A two-dimensional exciton with Rashba coupling in both bands

In effective atomic units, H = ½p² + ½(σ_xp_y − σ_yp_x) − 0.2(τ_xp_y − τ_yp_x) − 1/r describes the relative motion at zero total momentum, with Pauli matrices σ and τ for the two carriers and no exchange. Enclose E, the lowest level with J_z = L_z + (σ_z + τ_z)/2 = 0 and odd parity under x → −x combined with σ_xτ_x, in the 2D continuum.

Bounds are rounded outwards (lower ones down, upper ones up), and each ε up to which W ≥ 0 is proved is rounded down. Gaps and percentages come from the printed numbers.

The mirror parity makes the two helicities opposite, so the couplings subtract. Without the attraction, H₀ has in this sector the lowest band ½p² − √((0.7p_y)² + (0.7p_x)²). Its minimum is at |p| = 0.7, where the energy is E₀ = −0.7²/2 = −0.245. Below, a label (m, spin) stands for its normalized projection on the mirror sector, so that m = 0 with ↑↓ has the spinor (|↑↓⟩ − |↓↑⟩)/√2.

Absorbing the coupling into a matrix gauge field costs at most (0.49 + 0.49)/2, so the diamagnetic inequality gives E ≥ −2 − 0.49 = −2.49. Giving 0.37p² to the attraction puts its lowest level in this sector, n = 1/2, at −2/0.74. Then the band of H₀ − 0.37p² starts at −0.7²/0.52 = −49/52. Together, E ≥ −3.646. From above, the trial function e^(−λr) with n, m, spin = 1/2, 0, ↑↓ has ⟨H⟩ = 0.5λ² − 2λ, and λ = 2 gives E ≤ −2.

To prove E ≥ ε, show that H − ε has no negative eigenvalue. For a share t of the kinetic energy, write H − ε = [t(p² + λ²)/2 − 1/r] + W. The bracket is diagonal in the Sturmians, which are Coulomb functions with the common exponent λ and ⟨1/r⟩ = 1. Its entries are tλn − 1, with n = radial nodes + |m| + ½, so only the first few are negative. If W ≥ 0, then W ≥ WP(PWP)⁻¹PW for any projector P (Aronszajn), and with P on a few Sturmians that leaves a finite matrix. For one function φ, with w = ⟨s, Wφ⟩ on each Sturmian s, the determinant changes sign, so that one negative eigenvalue is lifted, if ⟨φ, Wφ⟩ + Σw²/(tλn − 1) < 0. Sturmians left out of a table have w = 0.

Take t = 0.7, λ = 2.2 and ε = −2.521. Then the band of H₀ − 0.35p² starts at −0.7²/0.6 = −49/60. That is at least ε + tλ²/2 = −0.827, so W ≥ 0. For the single Sturmian φ with n, m, spin = 1/2, 0, ↑↓,
  Wφ = [0.33/r + 0.101 + ½(σ_xp_y − σ_yp_x) − 0.2(τ_xp_y − τ_yp_x)]φ.
The table has each operator's element between s and φ at λ = 1. By scaling, w is their sum with the weights 0.101/2.2 ≈ 0.045909, 0.5 and −0.2, plus 0.33 for s = φ.
s (n, m, spin) | overlap | σ_xp_y − σ_yp_x | τ_xp_y − τ_yp_x | w | tλn − 1 | w²/(tλn − 1)
1/2, 0, ↑↓ | 1/2 | 0 | 0 | 0.35295 | −0.23 | −0.54162
3/2, 0, ↑↓ | −1/2 | 0 | 0 | −0.022955 | 1.31 | 4.02e-4
3/2, 1, ↓↓ | 0 | √2/2 | −√2/2 | 0.49497 | 1.31 | 0.18702
The last column and ⟨φ, Wφ⟩ = 0.35295 add up to −0.0012 < 0. That lifts the bracket's only negative entry, so E ≥ −2.521.

A mixture φ = Σ c·s does better, at t = 0.44, λ = 3 and ε = −2.46. Then the band of H₀ − 0.22p² starts at −0.7²/1.12 = −0.4375. That covers ε + tλ²/2 = −0.48. With ⟨X⟩ for ⟨s, Xφ⟩ at λ = 3,
  w = ⟨s, Wφ⟩ = 1.68·n·c − 2.04⟨1⟩ + 0.5⟨σ_xp_y − σ_yp_x⟩ − 0.2⟨τ_xp_y − τ_yp_x⟩.
s (n, m, spin) | c | ⟨1⟩ | ⟨σ_xp_y − σ_yp_x⟩ | ⟨τ_xp_y − τ_yp_x⟩ | w | tλn − 1 | w²/(tλn − 1)
1/2, 0, ↑↓ | 20 | 3.8333 | −2.8284 | 2.8284 | 7.0002 | −0.34 | −144.13
3/2, 0, ↑↓ | −3 | −4.83333 | 1.22474 | −1.22474 | 3.1573 | 0.98 | 10.172
3/2, 1, ↓↓ | −4 | −2.2887 | 14.142 | −14.142 | 4.4883 | 0.98 | 20.556
5/2, 0, ↑↓ | 0 | 1.000000 | 2.828427 | −2.828427 | −0.060101 | 2.3 | 0.00157
5/2, 1, ↓↓ | 1 | 1.9880 | −3.6742 | 3.6742 | −2.4275 | 2.3 | 2.5621
7/2, 0, ↑↓ | 0 | 0 | −1.22474 | 1.22474 | −0.85732 | 3.62 | 0.203
7/2, 1, ↓↓ | 0 | −0.47140 | 0 | 0 | 0.96166 | 3.62 | 0.255
Here Σ cw = 110.2 and the last column sums to −110.4. Their total is negative, so E ≥ −2.46.

Now P takes all Sturmians with n ≤ N. The upper bound is Rayleigh–Ritz's in the same shells, with its own λ, and both are checked in interval arithmetic.
N | functions | λ | t | lower | upper | gap/binding | seconds, given λ
1/2 | 1 | 2.2 | 0.7 | −2.519 | −2.00 | 0.23 | 0.007
3/2 | 3 | 2.2 | 0.689 | −2.4581 | −2.445 | 0.0059 | 0.009
5/2 | 5 | 2.2 | 0.688 | −2.455651 | −2.45504 | 2.8e-4 | 0.009
9/2 | 9 | 2.2 | 0.68 | −2.45556271 | −2.45556205 | 3.0e-7 | 0.007
The binding energy obeys 2.21056205 ≤ E₀ − E ≤ 2.21056271, and relative gaps use its lower end. The earlier lower bounds fall short of the best upper one by 1.6% (diamagnetic inequality), 54% (shared kinetic energy), 3.0% (one-function projection) and 0.20% (mixture).

Perturbation theory from −2 adds −0.49 (|m| = 1) at second order. Its total, −2.4900, is below the best lower bound by 1.6% of the binding energy.

At N = 5/2 and λ = 2.2, a small t leaves more Sturmians with tλn < 1, and a large t makes W ≥ 0 fail sooner:
t | 1/(tλ) | W ≥ 0 is proved up to ε = | lower
0.07 | 6.49 | −0.433 | none found
0.2 | 2.27 | −0.791 | −2.4609
0.4 | 1.14 | −1.377 | −2.45651
0.688 | 0.661 | −2.451 | −2.455651
0.84 | 0.541 | −3.565 | −3.57

The best Ritz function's moments (uncertified), with the first trial's in brackets, are ⟨1/r⟩ ≈ 4.05 (4.00), ⟨r⟩ ≈ 0.490 (0.500), ⟨σ_xp_y − σ_yp_x⟩ ≈ −1.23 (0), ⟨τ_xp_y − τ_yp_x⟩ ≈ 1.23 (0) and ⟨σ·τ⟩ ≈ −2.50 (−3.00). The weights of abs(m) = 0 and 1 are 0.8751 and 0.1249.

Other levels, bounded the same way:
sector | level | lower | upper | level − E ≥ | ≤
J_z = 0, even mirror parity | 1 | −2.0886 | −2.0885 | 0.3669 | 0.3671
J_z = 1 | 1 | −2.2895 | −2.2894 | 0.1660 | 0.1662
J_z = 2 | 1 | −0.6318 | −0.6317 | 1.8237 | 1.8239

Varying a factor on the coupling:
factor | E₀ | binding at least | at most
0.3 | −0.02205 | 2.0216 | 2.0217
0.7 | −0.1201 | 2.1106 | 2.1107
1 | −0.245 | 2.2105 | 2.2106
1.4 | −0.4802 | 2.3706 | 2.3707